Bounds on the strength of the ¹A₁ → ¹B₂ line of phthalazine

Phthalazine, C₈H₆N₂, has the SMILES c1ccc2cnncc2c1, whose order numbers its heavy atoms. It is held planar, with these (y, z) in Å and their images under y → −y: C1 (−0.71, 2.02), C3 (1.41, 0.83), C4 (0.71, −0.40), C5 (1.33, −1.68), N6 (0.68, −2.82). Hydrogens lie on the outer bisectors, with C–H = 1.09 Å. Ĥ is the Coulomb Hamiltonian of 8 of its 10 valence π electrons (60 electrons in all are frozen) in 8 orbitals: π₂² π₃² π₄² π₅² of Hartree–Fock (RHF) in 6-31G, and the lowest 4 of the 5 virtual π combinations closest to the STO-3G space. Its rounded integrals define a finite-basis problem, not the continuum one. Energies are in mEh, with totals counted from E(RHF) = −415.124 Eh. The Fock levels are π₂ −507 (16% each on C1 and C2), π₃ −427 (20% each on C5 and C8), π₄ −368 (21% each on C4 and C9), π₅ −334 (22% each on C10 and C3), π₆ 132 (19% each on C5 and C8), π₇ 155 (20% each on C4 and C9), π₈ 259 (17% each on C10 and C3) and π₉ 322 (19% each on C1 and C2). Percentages are uncertified weights of orbitals on atoms and, below, of vectors in excitations i → a of the RHF determinant (only the largest are listed). The active orbitals are then relaxed to minimize the mean energy of the two states below (CASSCF), and keep their names.

ψ₀ is the lowest of 900 ¹A₁ states and ψ₁ the lowest of 864 ¹B₂ states (in C₂v), ω above it. Bound T = |⟨ψ₁|Σy|ψ₀⟩|, with the sum over electrons, in bohr, and this component's oscillator strength f = ⅔ωT² (ω in Eh), given sharp floors under the next level of each symmetry. The trial pairs φ₀, φ₁ start from the determinant with RHF's occupations and its best combination of single excitations (rank 0/1), and are improved by configuration interaction up to the given excitation ranks. Bounds are rounded outwards. Widths are taken from the printed bounds; other table entries, intermediate steps and diagnostics use unrounded values.

As an exception, the bounds on f come from the printed ones on T and ω. The sines s₀ and s₁ and the margin e are rounded up.

ψ₁ is 79% π₅ → π₆ and 7.0% π₄ → π₇. The second levels, rounded down and proved by untimed Cholesky factorizations, are β = 102 for ¹A₁ (37% π₅ → π₇) and 202 for ¹B₂ (47% π₃ → π₆). Filling the highest eigenvalues of y in these orbitals, 2.69, 1.51, 1.35 and 1.13, with 8 electrons gives ‖Σy‖ ≤ 13.4.

A trial state with mean energy E and spread σ is within an angle tan θ ≤ σ/(β − E) of its target; call the resulting sines s₀ and s₁. Let t = |⟨φ₁|Σy|φ₀⟩|, and let Δ_j = √(‖Σy φ_j‖² − t²) be the size of whatever else the operator makes of φ_j. Splitting each ψ along and across its φ, Cauchy–Schwarz puts T within e = s₁Δ₀ + s₀Δ₁ + s₀s₁‖Σy‖ of t cos θ₀ cos θ₁.

At rank 5/6, tan θ₀ ≤ 20.41/(102 + 88.26) and tan θ₁ ≤ 2.084/(202 − 161.16), so s₀ = 0.107 and s₁ = 0.0510. There t = 0.8772, Δ₀ = 2.48 (44% π₄ → π₇ and 32% π₃ → π₈) and Δ₁ = 3.18 (19% π₅² → π₆² and 17% π₂ → π₆). So e = 0.0510×2.48 + 0.107×3.18 + 0.107×0.0510×13.4 ≈ 0.54, and T lies between 0.9930×0.8772 − e and 0.8772 + e, in [0.3, 1.5]. Temple's corrections σ²/(β − E) are 2.19 and 0.106, which put ω in [249.3, 251.7] about E₁ − E₀ = 249.42.
trial pair | dimensions | ms | t | Δ₀ | Δ₁ | s₀ | s₁ | T | ω | f
rank 0/1 | 1/8 | 0.2 | 0.8810 | 3.24 | 3.56 | no bound, as E > β | – | – | – | –
rank 2/3 | 81/280 | 3 | 0.9074 | 2.61 | 3.21 | 0.472 | 0.869 | [0, 11] | [131, 298] | [0, 25]
rank 3/4 | 289/584 | 19 | 0.9103 | 2.58 | 3.17 | 0.450 | 0.629 | [0, 7.8] | [216, 290] | [0, 12]
rank 4/5 | 611/792 | 59 | 0.8781 | 2.48 | 3.18 | 0.119 | 0.196 | [0, 2.1] | [247.7, 252.2] | [0, 0.75]
rank 5/6 | 819/856 | 120 | 0.8772 | 2.48 | 3.18 | 0.107 | 0.0510 | [0.3, 1.5] | [249.3, 251.7] | [0.01, 0.38]
rank 6/7 | 891/864 | 120 | 0.8756 | 2.47 | 3.18 | 0.0126 | <10⁻⁷ | [0.835, 0.916] | [249.643, 249.674] | [0.116, 0.140]

At rank 5/6, 63% of e comes from the lower state's angle alone; the upper state is 41 below its β, and the lower one 190. At rank 6/7, where one trial state is all but exact, T's interval, of first order in the errors, is 9.3% of its middle wide, while ω's, of second order, is 0.012%. This space has no diffuse or outer correlating orbitals, so the real line can lie far from the model's. The starting pair gives f = 0.119, inside the enclosure.